Branching on symmetry in a 2-RDM bound: 6 electrons in 5 orbitals of glycolic acid with its C2–C3 bond stretched to 3.90 Å

Glycolic acid (C₂H₄O₃, SMILES OCC(=O)O, with its heavy atoms numbered from the left), with its C2–C3 bond stretched from 1.51 to 3.90 Å. Its heavy atoms lie in the xy plane. Bond lengths in Å: C3–O4 1.20. We keep 6 electrons in 5 atom-centred combinations of RHF/6-31G orbitals, and freeze the other 34. They are 1 = pz(C3), 2 = pz(O4), 3 = p(O4), 4 = p(C2→C3), 5 = sp(C3→C2).

H = Σ h_pq E_pq + ½ Σ (pq|rs)(E_pq E_rs − δ_qr E_ps), where E_pq = a_p†a_q + b_p†b_q, and a and b annihilate up and down electrons. Our bounds are for this finite model, defined by these rounded integrals, with h_pq = h_qp, (pq|rs) = (qp|rs) = (rs|pq) and all others zero. All energies are in millihartree.
h11 = −2167, h22 = −2915, h33 = −2887, h44 = −1105, h55 = −2246, h12 = −159, h34 = 28, h35 = −139, h45 = −48
(11|11) = 622, (11|22) = 363, (11|33) = 361, (11|44) = 160, (11|55) = 544, (22|22) = 808, (22|33) = 696, (22|44) = 133, (22|55) = 312, (33|33) = 740, (33|44) = 137, (33|55) = 319, (44|44) = 533, (44|55) = 187, (55|55) = 655
(12|12) = 5, (13|13) = 3, (14|14) = 1, (15|15) = 71, (23|23) = 38, (24|24) = 1, (25|25) = 1, (34|34) = 1, (35|35) = 4, (45|45) = 3
(11|12) = −3, (11|34) = −5, (11|35) = 8, (11|45) = −3, (22|12) = −8, (22|34) = 2, (22|35) = 12, (22|45) = −6, (33|12) = −6, (33|34) = 2, (33|35) = 14, (33|45) = −6, (44|12) = −1, (44|34) = 8, (44|35) = −4, (44|45) = −10, (55|12) = −7, (55|34) = −3, (55|35) = 5, (55|45) = −1
(12|34) = −1, (12|35) = 2, (13|14) = −1, (13|15) = −5, (13|25) = 1, (14|15) = 4, (15|23) = 2, (15|24) = 1, (15|25) = −3, (34|35) = −1, (34|45) = −1, (35|45) = −1

We want a narrow window on the energy E of the lowest singlet. Does symmetry help more than further positivity conditions? The variational 2-RDM (two-electron reduced density matrix) lower bound, or bootstrap, is a semidefinite program. Its unknowns are the one- and two-body moments (expectation values), and it minimizes ⟨H⟩ under conditions that the true state meets. The moments that it finds, the minimizer, need not be those of any state. They can be taken real, and averaged over spin rotations and the changes of orbitals' signs that leave H unchanged. We start with the sum rules ⟨N⟩ = 6, ⟨E_pq N⟩ = 6⟨E_pq⟩ and ⟨S²⟩ = 0, and with ⟨O†O⟩ ≥ 0 for every O that removes two electrons (the P condition), adds two (Q) or moves one (G). Our plan from the start is to branch on a symmetry. In the first step we compare that with some cheap conditions, and then we set a target for the gap. At each later step we try further conditions, going on to larger ones, up to a limit, if none gains much. We shortlist them by their results, and from that list keep the cheapest that meets the target, or else the cheapest that gains at least two thirds as much as the best.

For orbital 1, say, α1 = a1†a1, β1 = b1†b1, α1′ = 1 − α1, n1 = E11, m1 = 2 − n1, q1 = n1 − 1, S1 is its spin, and s1 projects on single occupation. A configuration lists the number of electrons in each orbital. The upper bound comes from a trial state, here the lowest singlet eigenvector, at −9201.932. Its main configurations, with their weights rounded down, are 11211 39.1%, 02211 22.9%, 02112 12.4%, 11202 6.3%, 02202 6.1%, 11112 5.3%. Numbers are computed in floating point unless they are called proved. Proved bounds are rounded outwards. Unproved energies and gains can be off by 1 in their last digit, as we round them so that they add up. Working uses the printed numbers, an expectation value given without working uses the unrounded moments, and a 0 may be a small number rounded.

Step 1. P, Q and G give −9207.114, which leaves a gap of 5.182. We show a few of the moments, rounded, in units of 10⁻⁴. We mostly pick ones that differ a lot from the trial state's, or that a test below depends on.
moment | meaning | trial state | minimizer
q2q5 | excess electrons in pz(O4) times excess electrons in sp(C3→C2) | 1761 | 1877
S1·S4 | spin correlation of pz(C3) and p(C2→C3) | −480 | −611
S1·S5 | spin correlation of pz(C3) and sp(C3→C2) | 410 | 590
S2·S4 | spin correlation of pz(O4) and p(C2→C3) | 413 | 533
S2·S5 | spin correlation of pz(O4) and sp(C3→C2) | −477 | −600
E51² | a pair from pz(C3) to sp(C3→C2) | −342 | −587
E41E51 | electrons from pz(C3) to p(C2→C3) and from pz(C3) to sp(C3→C2) | −199 | −477
Against the trial state, the minimizer changes the terms of H that move no electrons by −6.88. Among the others, it saves most on moving a pair from pz(C3) to sp(C3→C2) (−1.74).

To find the numbered tests, we scan thousands of simple inequalities at the minimizer, and pick a few that it breaks, favouring short ones with a large estimated gain.

Erdahl's T2 condition is ⟨O†O + OO†⟩ ≥ 0 for any sum O of products of a creator followed by two annihilators. The three-body terms cancel.
(1) This tests the amplitude for moving a pair from pz(C3) to sp(C3→C2) with the T2 operators u = a5†a1a2, v = b5†b1a2 and w = b1†a2b5, writing (u,v) for ⟨u†v + vu†⟩.
(u,u) = ⟨α1α2α5′ + α1′α2′α5⟩ = ⟨¼ + ¼ q1q2 − ¼ q1q5 − ¼ q2q5 + ⅓ S1·S2 − ⅓ S1·S5 − ⅓ S2·S5⟩ = 2500 + ¼(−4624) − ¼(−1890) − ¼(1877) + ⅓(−3956) − ⅓(590) − ⅓(−600) ≈ 32
(v,v) = ⟨β1α2β5′ + β1′α2′β5⟩ = ⟨¼ + ¼ q1q2 − ¼ q1q5 − ¼ q2q5 − ⅓ S1·S2 − ⅓ S1·S5 + ⅓ S2·S5⟩ = 2500 + ¼(−4624) − ¼(−1890) − ¼(1877) − ⅓(−3956) − ⅓(590) + ⅓(−600) ≈ 2269
(w,w) = ⟨β1′α2β5 + β1α2′β5′⟩ = ⟨¼ − ¼ q1q2 − ¼ q1q5 + ¼ q2q5 + ⅓ S1·S2 − ⅓ S1·S5 − ⅓ S2·S5⟩ = 2500 − ¼(−4624) − ¼(−1890) + ¼(1877) + ⅓(−3956) − ⅓(590) − ⅓(−600) ≈ 3282
(u,v) = ⟨a1†b5†b1a5⟩ = ⟨−⅔ S1·S5⟩ = −⅔(590) ≈ −393
(u,w) = ⟨−a5†b5†b1a1⟩ = ⟨−½ E51²⟩ = −½(−587) = 293.5
(v,w) = 0
For O = 14u + 2v − w, (O,O) = 196(32) + 4(2269) + 3282 + 56(−393) − 28(293.5) − 4(0) = −11596, which is impossible. The trial state gives 4414.

Braces limit O to some orbitals. Three sets in braces give the orbitals for each of O's three factors. Doublet or quartet limits O to that spin. We can ask that a few orbitals have a positive reduced density matrix, with only the electron numbers and spins that the other orbitals can complete. Its higher moments are new unknowns, shared with any other condition on those orbitals.
A condition's cost is its number of Lagrange multipliers: one for an equation or inequality, and r(r + 1)/2 for each spin block with r rows, which makes 1000 for P, Q and G. Its least eigenvalue is that of its matrix at the current minimizer, in the moments' units, with a row for each distinct product of operators. Its gain is the rise in the bound when we add it and solve again. A density matrix has a row for each allowed state. Higher moments are chosen to make the least eigenvalue as large as possible, even where kept conditions share them.
To search for good orbitals for a type of condition, we estimate the gains of many choices, solve with up to three of the most promising, and list the best. Other candidates may just take the orbitals of a numbered test. In all we solve with 12 conditions, and list 5.
condition | cost | least eigenvalue | gain
quartet T2 on {1,2}†{4}{3,5} | 10 | −42 | 0.407
density matrix of {1,2} | 15 | −3.7 | 0.045
quartet T2 on {1,2,5} | 45 | −52 | 0.688
T2 on {1,5}†{2}{1,5} | 46 | −79 | 1.137
T2 on {3,4,5}†{2}{1,2} | 51 | −93 | 1.249

Now consider symmetry. Every term of H changes the number of electrons in {1,2} by an even amount, so an eigenstate can be taken to have a definite parity there, which is that of the number of singly occupied orbitals.
{1,2} is even in the trial state, which requires −s1 + s2 = 0. The minimizer has ⟨−s1 + s2⟩ = −5339 + 5339 = 0, which passes this test.

We can add the density matrix of such a set with both parities, or branch: solve once with only its even states and once with only its odd ones, and take the lower of the two bounds.
orbitals | both parities | even | odd | gain
{1,2} | −9207.069 | −9205.988 | −8993.682 | 1.126
As planned, we branch on {1,2}, which gains less than the best of the conditions above, even though we put a low cap on their cost. The density matrix with both parities already gives 0.045 of that gain. Adding all of T1 instead, as defined below, would gain 4.474 at a cost of 875. The odd branch is already above the trial state, so only the even one needs more work, and its gap is 4.056. We set a target of 1. From now on, a density matrix keeps only the states that can occur in that branch.

Step 2.
moment | meaning | trial state | minimizer
S1·S2 | spin correlation of pz(C3) and pz(O4) | −3891 | −3976
S1·S5 | spin correlation of pz(C3) and sp(C3→C2) | 410 | 535
S2·S4 | spin correlation of pz(O4) and p(C2→C3) | 413 | 485
E51² | a pair from pz(C3) to sp(C3→C2) | −342 | −591
E41E51 | electrons from pz(C3) to p(C2→C3) and from pz(C3) to sp(C3→C2) | −199 | −548

T1 is like T2, but for products of three annihilators. The negative eigenvalues of the whole T1 matrix, over spin orbitals, add up to −1131 in those units, with most weight on products of the orbitals 125 (16%), 145 (12%), 445 (10%) and 155 (8%). Those of T2 add up to −7192, led by 4†12 (5%), 4†15 (5%), 5†12 (4%) and 5†24 (4%).

(2) This tests the spins and occupations of pz(C3), pz(O4) and sp(C3→C2) with the T1 operators u = a1a2b5, v = b1a2a5 and w = a1b2a5.
(u,u) = ⟨α1α2β5 + α1′α2′β5′⟩ = ⟨¼ + ¼ q1q2 + ¼ q1q5 + ¼ q2q5 + ⅓ S1·S2 − ⅓ S1·S5 − ⅓ S2·S5⟩ = 3
(v,v) = ⟨β1α2α5 + β1′α2′α5′⟩ = ⟨¼ + ¼ q1q2 + ¼ q1q5 + ¼ q2q5 − ⅓ S1·S2 − ⅓ S1·S5 + ⅓ S2·S5⟩ = 2309
(w,w) = ⟨α1β2α5 + α1′β2′α5′⟩ = ⟨¼ + ¼ q1q2 + ¼ q1q5 + ¼ q2q5 − ⅓ S1·S2 + ⅓ S1·S5 − ⅓ S2·S5⟩ = 3010
(u,v) = ⟨−a1†b5†b1a5⟩ = ⟨⅔ S1·S5⟩ = 357
(u,w) = ⟨−a2†b5†b2a5⟩ = ⟨⅔ S2·S5⟩ = −345
(v,w) = ⟨−a1†b2†b1a2⟩ = ⟨⅔ S1·S2⟩ = −2650
For O = 5u − 3v − 2w, (O,O) = 25(3) + 9(2309) + 4(3010) − 30(357) − 20(−345) + 12(−2650) = −2714, which is impossible. The trial state gives 705.

(3) W = 5 S1·S2 − 3 S1·S5 vanishes unless pz(C3) has an unpaired electron. If only orbital 2 has one too, W ≥ −15/4, and if only 5 has, W ≥ −¾. If both have, W is ½ in the quartet and −4 or 3 in the doublets. So W ≥ −4 s1.
⟨4 s1 + 5 S1·S2 − 3 S1·S5⟩ = 4(5334) + 5(−3976) − 3(535) = −149, which is impossible. The trial state gives 426. Mixing in 149/575 ≈ 26% of the trial state would repair it, so alone it can close at most that much of the gap.

We solve with 16 conditions, and list 9.
condition | cost | least eigenvalue | gain
(3) alone | 1 | – | 0.111
T1 on {4,5} | 3 | −8.0 | 0.019
quartet T1 on {1,2,3,4} | 10 | 8.1 | 0.000
density matrix of {1,2,5} | 33 | −50 | 1.663
T1 on {1,2,5} | 37 | −77 | 1.084
quartet T2 on {1,2,4} | 45 | −30 | 0.756
T2 on {3,4,5}†{2}{1,2} | 51 | −65 | 0.792
T1 on {2}{1,2}{3,4,5} | 51 | −115 | 1.904
density matrix of {1,4,5} | 77 | −11 | 1.692
We keep the density matrix of {1,2,5}, and the gap falls to 2.393.

Step 3.
moment | meaning | trial state | minimizer
q4q5 | excess electrons in p(C2→C3) times excess electrons in sp(C3→C2) | −1482 | −1510
S1·S4 | spin correlation of pz(C3) and p(C2→C3) | −480 | −514
S3·S5 | spin correlation of p(O4) and sp(C3→C2) | −120 | −163
E51² | a pair from pz(C3) to sp(C3→C2) | −342 | −483
E54n5 | an electron from p(C2→C3) to sp(C3→C2), times electrons in sp(C3→C2) | 4586 | 4693

The negative eigenvalues of T1 add up to −644, led by 445 (14%), 125 (10%), 145 (9%) and 155 (9%). Those of T2 add up to −3871, led by 4†12 (5%), 4†15 (5%), 5†12 (3%) and 5†45 (3%).

(4) This tests the amplitude for moving an electron from p(O4) to p(C2→C3) with the T1 operators u = a4b4a5, v = a4a5b5, w = a3b4a5 and x = a1b1a4.
(u,u) = ⟨α4β4α5 + α4′β4′α5′⟩ = ⟨½ − ½ s4 + ½ q4q5⟩ = 90
(v,v) = ⟨α4α5β5 + α4′α5′β5′⟩ = ⟨½ − ½ s5 + ½ q4q5⟩ = 912
(w,w) = ⟨α3β4α5 + α3′β4′α5′⟩ = ⟨¼ + ¼ q4 + ¼ q5 − ¼ m3q4 − ¼ m3q5 + ¼ q4q5 − ⅓ S3·S4 + ⅓ S3·S5 − ⅓ S4·S5⟩ = 4119
(x,x) = ⟨α1β1α4 + α1′β1′α4′⟩ = ⟨½ − ½ s1 + ½ q1q4⟩ = 2612
(u,v) = ⟨b5†b4 − b5†b4α4 − b5†b4α5⟩ = ⟨−½ E54n5 + ½ E54m4⟩ = −318
(u,w) = ⟨−a4†a3 + a4†a3β4 + a4†a3α5⟩ = ⟨−⅓ E43 + ½ E43n4 + ⅙ E43q5 − ⅙ E53E45⟩ = −631
(u,x) = ⟨−a5†b4†b1a1⟩ = ⟨−½ E41E51⟩ = 216
(v,w) = ⟨−a4†b5†b4a3⟩ = ⟨−⅙ E53 − ⅙ E53q4 − ⅓ E43E54⟩ = 1620
(v,x) = ⟨a5†b5†b1a1⟩ = ⟨½ E51²⟩ = −242
(w,x) = 0
For O = 19u + 3v + 2w − x, (O,O) = 361(90) + 9(912) + 4(4119) + 2612 + 114(−318) + 76(−631) − 38(216) + 12(1620) − 6(−242) − 4(0) = −11738, which is impossible. The trial state gives 3525. So alone it can close at most 11738/15263 ≈ 77% of the gap.

We solve with 17 conditions, and list 8.
condition | cost | least eigenvalue | gain
(4) alone | 1 | – | 0.365
T1 on {4,5} | 3 | −19 | 0.088
quartet T1 on {1,2,3,4} | 10 | 5.5 | 0.000
(4) with any coefficients | 10 | −33 | 0.417
density matrix of {1,3} | 15 | 2.1 | 0.000
T1 on {3,4,5} | 37 | −38 | 0.616
quartet T2 on {3,4,5} | 45 | −23 | 0.156
T1 on {2}{1,2}{3,4,5} | 51 | −56 | 0.449
The last addition has raised the gain of T1 on {4,5} from 0.019 to 0.088. We keep (4) with any coefficients, and the gap falls to 1.976.

Step 4.
moment | meaning | trial state | minimizer
m3q4 | holes in p(O4) times excess electrons in p(C2→C3) | 183 | 208
S2·S5 | spin correlation of pz(O4) and sp(C3→C2) | −477 | −510
S3·S5 | spin correlation of p(O4) and sp(C3→C2) | −120 | −144
E51² | a pair from pz(C3) to sp(C3→C2) | −342 | −476
E53q4 | an electron from p(O4) to sp(C3→C2), times excess electrons in p(C2→C3) | 300 | 284
Against the trial state, the minimizer changes the terms of H that move no electrons by −1.53. Among the others, it saves most on moving a pair from pz(C3) to sp(C3→C2) (−0.95), then an electron from p(O4) to p(C2→C3) (−0.35).

The negative eigenvalues of T1 add up to −520, led by 445 (10%), 155 (10%), 145 (9%) and 125 (9%). Those of T2 add up to −3151, led by 4†15 (5%), 4†12 (5%), 5†24 (4%) and 5†12 (4%).

(5) This tests the amplitude for moving an electron from p(C2→C3) to sp(C3→C2) with the T1 operators u = a3a4b4, v = a4b4a5 and w = a3b4a5.
(u,u) = ⟨α3α4β4 + α3′α4′β4′⟩ = ⟨½ + ½ q4 − ½ s4 − ½ m3q4⟩ = 279
(v,v) = ⟨α4β4α5 + α4′β4′α5′⟩ = ⟨½ − ½ s4 + ½ q4q5⟩ = 106
(w,w) = ⟨α3β4α5 + α3′β4′α5′⟩ = ⟨¼ + ¼ q4 + ¼ q5 − ¼ m3q4 − ¼ m3q5 + ¼ q4q5 − ⅓ S3·S4 + ⅓ S3·S5 − ⅓ S4·S5⟩ = 4124
(u,v) = ⟨−a5†a3 + a5†a3α4 + a5†a3β4⟩ = ⟨½ E53q4⟩ = 142
(u,w) = ⟨a5†a4α3′ − a5†a4β4⟩ = ⟨−½ E54 + ½ E54m4 + ⅙ E54m3 + ⅙ E53E34⟩ = −1081
(v,w) = ⟨−a4†a3 + a4†a3β4 + a4†a3α5⟩ = ⟨−⅓ E43 + ½ E43n4 + ⅙ E43q5 − ⅙ E53E45⟩ = −619
For O = 11u + 7v + 4w, (O,O) = 121(279) + 49(106) + 16(4124) + 154(142) + 88(−1081) + 56(−619) = −2987, which is impossible. The trial state gives 773.

We solve with 16 conditions, and list 8.
condition | cost | least eigenvalue | gain
T1 on {1,2} | 3 | 30 | 0.000
(5) with any coefficients | 6 | −16 | 0.170
quartet T1 on {1,2,3,4} | 10 | 8.2 | 0.000
T1 on {1}{2}{4,5} | 13 | −12 | 0.018
T1 on {4}{3,5}{4,5} | 16 | −18 | 0.258
T1 on {3,4,5} | 37 | −25 | 0.296
quartet T2 on {3,4,5} | 45 | −15 | 0.107
density matrix of {3,4,5} | 49 | −14 | 0.606
We keep the density matrix of {3,4,5}, and the gap falls to 1.370.

Step 5.
moment | meaning | trial state | minimizer
S1·S4 | spin correlation of pz(C3) and p(C2→C3) | −480 | −512
S1·S5 | spin correlation of pz(C3) and sp(C3→C2) | 410 | 436
S2·S5 | spin correlation of pz(O4) and sp(C3→C2) | −477 | −511
E43 | an electron from p(O4) to p(C2→C3) | −3305 | −3330
E51² | a pair from pz(C3) to sp(C3→C2) | −342 | −396

The negative eigenvalues of T1 add up to −402, led by 244 (11%), 145 (11%), 155 (8%) and 245 (7%). Those of T2 add up to −2410, led by 4†15 (6%), 5†24 (5%), 4†12 (4%) and 1†12 (4%).

T2′ extends T2 by letting each of its two squares add its own single annihilators, on any of the same orbitals, to O.
We solve with 32 conditions, and list 12. From a long list like this one we also drop some at random, but never the best of all.
condition | cost | least eigenvalue | gain
T1 on {1,2,3} | 37 | 21 | 0.000
quartet T2 on {1,2,4} | 45 | −1.0 | 0.000
quartet T1 | 55 | 0 | 0.000
T2′ on {1,2} | 81 | 8.2 | 0.000
density matrices of {1,2,3}, {1,2,4} and {1,3,4} | 143 | −2.6 | 0.043
T1 on {4}{1,4,5}{1,2,3,5} | 151 | −30 | 0.144
density matrix of {1,2,3,5} | 154 | −3.4 | 0.934
T1 on {1,2,3,5} | 220 | −12 | 0.153
T2 on {1,4,5}†{1,2}{1,5} | 276 | −2.8 | 0.014
T2 on {1,2,5}†{4,5}{1,3,4,5} | 786 | −39 | 0.354
quartet T2 on {1,2,3,5}†{1,3,4,5}{2,3,4,5} | 820 | −26 | 0.871
all of T1 | 875 | −49 | 0.928
We keep the density matrix of {1,2,3,5}, and the gap falls to 0.436.

That meets the target. Without branching, the same additions and the density matrix of {1,2} with both parities would leave 0.437. For comparison, the even branch would leave 0.594 with all of T1 at a cost of 875, or 0.071 with all of T2′ at a cost of 10455.

For the conditions that we kept, the Lagrange multipliers write H as a constant plus terms with nonnegative expectation values (a sum-of-squares certificate, too long to print). Rounding them and the trial state, checking in exact arithmetic and rounding the result outwards proves that the odd branch is at least −8993.683, and that −9202.369 ≤ E ≤ −9201.932.
Evaluating the certificate in the trial state shows where the remaining gap is, rounded so as to add up: 0.028 in P, 0.067 in Q, 0.258 in G, 0.001 in the density matrix of {1,2,5}, 0.059 in the density matrix of {3,4,5} and 0.023 in the density matrix of {1,2,3,5}. The other conditions have under 0.001 each.